Mean-field theory and entanglement in the XYZ model on a triangle with a tail

Each site has a spin ½ with Pauli matrices X, Y, Z, and a string is a product of these. Is the lowest energy of a product of single-site states also a lower bound on the lowest eigenvalue E₀?
  (a) H = 4X₁X₂ + 4X₁X₃ + X₂X₃ + X₃X₄ + 4Y₁Y₂ + 3Y₁Y₃ + Y₂Y₃ + 4Y₃Y₄ + 4Z₁Z₂ + Z₁Z₃ + 4Z₂Z₃ + 4Z₃Z₄
  (b) H = −X₁X₂ − X₁X₃ − 4X₂X₃ − X₃X₄ − 2Y₁Y₂ − 3Y₁Y₃ − 3Y₂Y₃ − Y₃Y₄ + 2Z₁Z₂ + Z₁Z₃ + Z₂Z₃ + Z₃Z₄

Bounds are rounded outwards (lower ones down, upper ones up). Percentages come from the rounded numbers as printed.

(a) Such a product, with Bloch vectors (xᵢ, yᵢ, zᵢ), has the energy E = 4x₁x₂ + 4x₁x₃ + x₂x₃ + x₃x₄ + 4y₁y₂ + 3y₁y₃ + y₂y₃ + 4y₃y₄ + 4z₁z₂ + z₁z₃ + 4z₂z₃ + 4z₃z₄. Each vector has length at most 1, so with one Lagrange multiplier for each site,
  L = 5(x₁² + y₁² + z₁²) + 7(x₂² + y₂² + z₂²) + 8(x₃² + y₃² + z₃²) + 4(x₄² + y₄² + z₄²) ≤ 24,
and completing the squares gives
  2E + L = 4(y₃ + y₄)² + 4(z₃ + z₄)² + (1/4)(x₃ + 4x₄)² + (1/4)(3y₁ + y₂ + 4y₃)² + (1/44)(11y₁ + 13y₂)² + (32/11)y₂² + (1/4)(z₁ + 4z₂ + 4z₃)² + 3(z₁ + z₂)² + (7/4)z₁² + (1/5)(5x₁ + 4x₂ + 4x₃)² + (1/95)(19x₂ − 11x₃)² + (249/76)x₃².
So every product of single-site states, and every mixture of them, has E ≥ −12.

Now allow entanglement, and start from the state with Z₁Z₂ = Y₁Y₂ = Z₃Z₄ = Y₃Y₄ = −1. With c = cos θ and s = sin θ, U = exp(iθG/2) has U†PU = cP + i·sPG if P anticommutes with G. Apply U in turn for
  G = Z₂X₃Y₄, c₁ = 40/41, s₁ = −9/41
  G = X₂Y₃Z₄, c₂ = 40/41, s₂ = 9/41
Only products of the fixed strings have nonzero means in the starting state, so ⟨X₁X₂⟩ = ⟨X₃X₄⟩ = −c₁ = −40/41, ⟨X₁X₃⟩ = −c₁s₂ = −360/1681, ⟨X₂X₃⟩ = s₂ = 9/41, ⟨Y₁Y₂⟩ = ⟨Y₃Y₄⟩ = −c₁c₂ = −1600/1681, ⟨Y₁Y₃⟩ = 0, ⟨Y₂Y₃⟩ = −s₁s₂ = 81/1681, ⟨Z₁Z₂⟩ = ⟨Z₃Z₄⟩ = −c₂ = −40/41, ⟨Z₁Z₃⟩ = −s₁c₂ = 360/1681, ⟨Z₂Z₃⟩ = s₁ = −9/41. This gives ⟨H⟩ = 4·(−40/41) + 4·(−360/1681) + 9/41 − 40/41 + 4·(−1600/1681) + 81/1681 + 4·(−1600/1681) + 4·(−40/41) + 360/1681 + 4·(−9/41) + 4·(−40/41) ≤ −21.5502. That is 80% deeper than the bound on products. So mean-field theory gives no lower bound, and every ground state is entangled.

On any set of mutually anticommuting strings P, Σ⟨P⟩² ≤ 1, because the operator Σ⟨P⟩P has the mean Σ⟨P⟩² and squares to that same number. These inequalities can be added with weights. The weighted sets
  2 × {X₂X₃, Y₁Y₂, Z₁Z₃}
  2 × {X₁X₃, Y₁Y₂, Z₂Z₃}
  4 × {X₁X₂, Y₁Y₃, Z₂Z₃}
  3 × {X₂X₃, Y₁Y₃, Z₁Z₂}
  1 × {X₁X₃, Y₂Y₃, Z₁Z₂}
  1 × {X₃X₄, Y₁Y₃, Z₂Z₃}
  4 × {X₁X₃, Y₂Y₃, Z₃Z₄}
  4 × {X₁X₃, Y₃Y₄, Z₂Z₃}
add up to 4⟨X₁X₂⟩² + 11⟨X₁X₃⟩² + 5⟨X₂X₃⟩² + ⟨X₃X₄⟩² + 4⟨Y₁Y₂⟩² + 8⟨Y₁Y₃⟩² + 5⟨Y₂Y₃⟩² + 4⟨Y₃Y₄⟩² + 4⟨Z₁Z₂⟩² + 2⟨Z₁Z₃⟩² + 11⟨Z₂Z₃⟩² + 4⟨Z₃Z₄⟩² ≤ 21. By Cauchy–Schwarz, with each squared coupling divided by its coefficient in that sum,
  ⟨H⟩² ≤ 21·(16/4 + 16/11 + 1/5 + 1 + 16/4 + 9/8 + 1/5 + 16/4 + 16/4 + 1/2 + 16/11 + 16/4) = 239631/440,
so all states have ⟨H⟩ ≥ −23.3371.

Hence −23.3371 ≤ E₀ ≤ −21.5502, a gap of 8.3% of the trial energy's depth below the spectrum's mean (at 0). Numerically (uncertified) E₀ ≈ −21.6852, so the lower bound has 92% of the slack.

(b) Here E = −x₁x₂ − x₁x₃ − 4x₂x₃ − x₃x₄ − 2y₁y₂ − 3y₁y₃ − 3y₂y₃ − y₃y₄ + 2z₁z₂ + z₁z₃ + z₂z₃ + z₃z₄. With
  L = 5(x₁² + y₁² + z₁²) + 5(x₂² + y₂² + z₂²) + 7(x₃² + y₃² + z₃²) + (x₄² + y₄² + z₄²) ≤ 18,
we have
  2E + L = (−x₃ + x₄)² + (−y₃ + y₄)² + (z₃ + z₄)² + (3/2)(−y₁ − y₂ + 2y₃)² + (7/2)(y₁ − y₂)² + (1/5)(5x₁ − x₂ − x₃)² + (3/40)(8x₂ − 7x₃)² + (17/8)x₃² + (1/5)(5z₁ + 2z₂ + z₃)² + (3/35)(7z₂ + z₃)² + (40/7)z₃².
So every product of single-site states has E ≥ −9.

Now allow entanglement, and start from the uniform mixture with Y₁Y₃ = Y₂Y₃ = Y₃Y₄ = 1. Apply U in turn for
  G = X₂Z₃Y₄, c₁ = 4/5, s₁ = 3/5
  G = X₁Z₂Y₃, c₂ = 15/17, s₂ = 8/17
  G = Y₁X₃Z₄, c₃ = 40/41, s₃ = 9/41
Then ⟨X₁X₂⟩ = s₂c₃ = 320/697, ⟨X₁X₃⟩ = s₁s₂c₃ = 192/697, ⟨X₂X₃⟩ = s₁ = 3/5, ⟨X₃X₄⟩ = c₂s₃ = 135/697, ⟨Y₁Y₂⟩ = ⟨Y₃Y₄⟩ = c₁ = 4/5, ⟨Y₁Y₃⟩ = c₁c₂c₃ = 480/697, ⟨Y₂Y₃⟩ = c₂c₃ = 600/697, ⟨Z₁Z₂⟩ = −c₁s₂c₃ = −256/697, ⟨Z₁Z₃⟩ = 0, ⟨Z₂Z₃⟩ = −s₁c₂c₃ = −360/697, ⟨Z₃Z₄⟩ = −c₁c₂s₃ = −108/697. This gives ⟨H⟩ = −320/697 − 192/697 − 4·(3/5) − 135/697 − 2·(4/5) − 3·(480/697) − 3·(600/697) − 4/5 + 2·(−256/697) − 360/697 − 108/697 ≤ −11.7827. That is 31% deeper than the bound on products, so the ground state is entangled.

The weighted sets
  6 × {X₂X₃, Y₁Y₂, Z₁Z₃}
  3 × {X₁X₂, Y₁Y₃, Z₂Z₃}
  9 × {X₂X₃, Y₁Y₃, Z₁Z₂}
  1 × {X₁X₂, Y₂Y₃, Z₁Z₃}
  4 × {X₃X₄, Y₂Y₃, Z₁Z₃}
  4 × {X₁X₃, Y₂Y₃, Z₃Z₄}
  2 × {X₁X₃, Y₃Y₄, Z₂Z₃}
  1 × {X₂X₃, Y₃Y₄, Z₁Z₃}
add up to 4⟨X₁X₂⟩² + 6⟨X₁X₃⟩² + 16⟨X₂X₃⟩² + 4⟨X₃X₄⟩² + 6⟨Y₁Y₂⟩² + 12⟨Y₁Y₃⟩² + 9⟨Y₂Y₃⟩² + 3⟨Y₃Y₄⟩² + 9⟨Z₁Z₂⟩² + 12⟨Z₁Z₃⟩² + 5⟨Z₂Z₃⟩² + 4⟨Z₃Z₄⟩² ≤ 30. By Cauchy–Schwarz,
  ⟨H⟩² ≤ 30·(1/4 + 1/6 + 16/16 + 1/4 + 4/6 + 9/12 + 9/9 + 1/3 + 4/9 + 1/12 + 1/5 + 1/4) = 971/6,
so all states have ⟨H⟩ ≥ −12.7214.

Hence −12.7214 ≤ E₀ ≤ −11.7827, a gap of 8.0% of the trial energy's depth below the spectrum's mean (at 0). Numerically E₀ ≈ −12.6571, so the upper bound has 93% of the slack.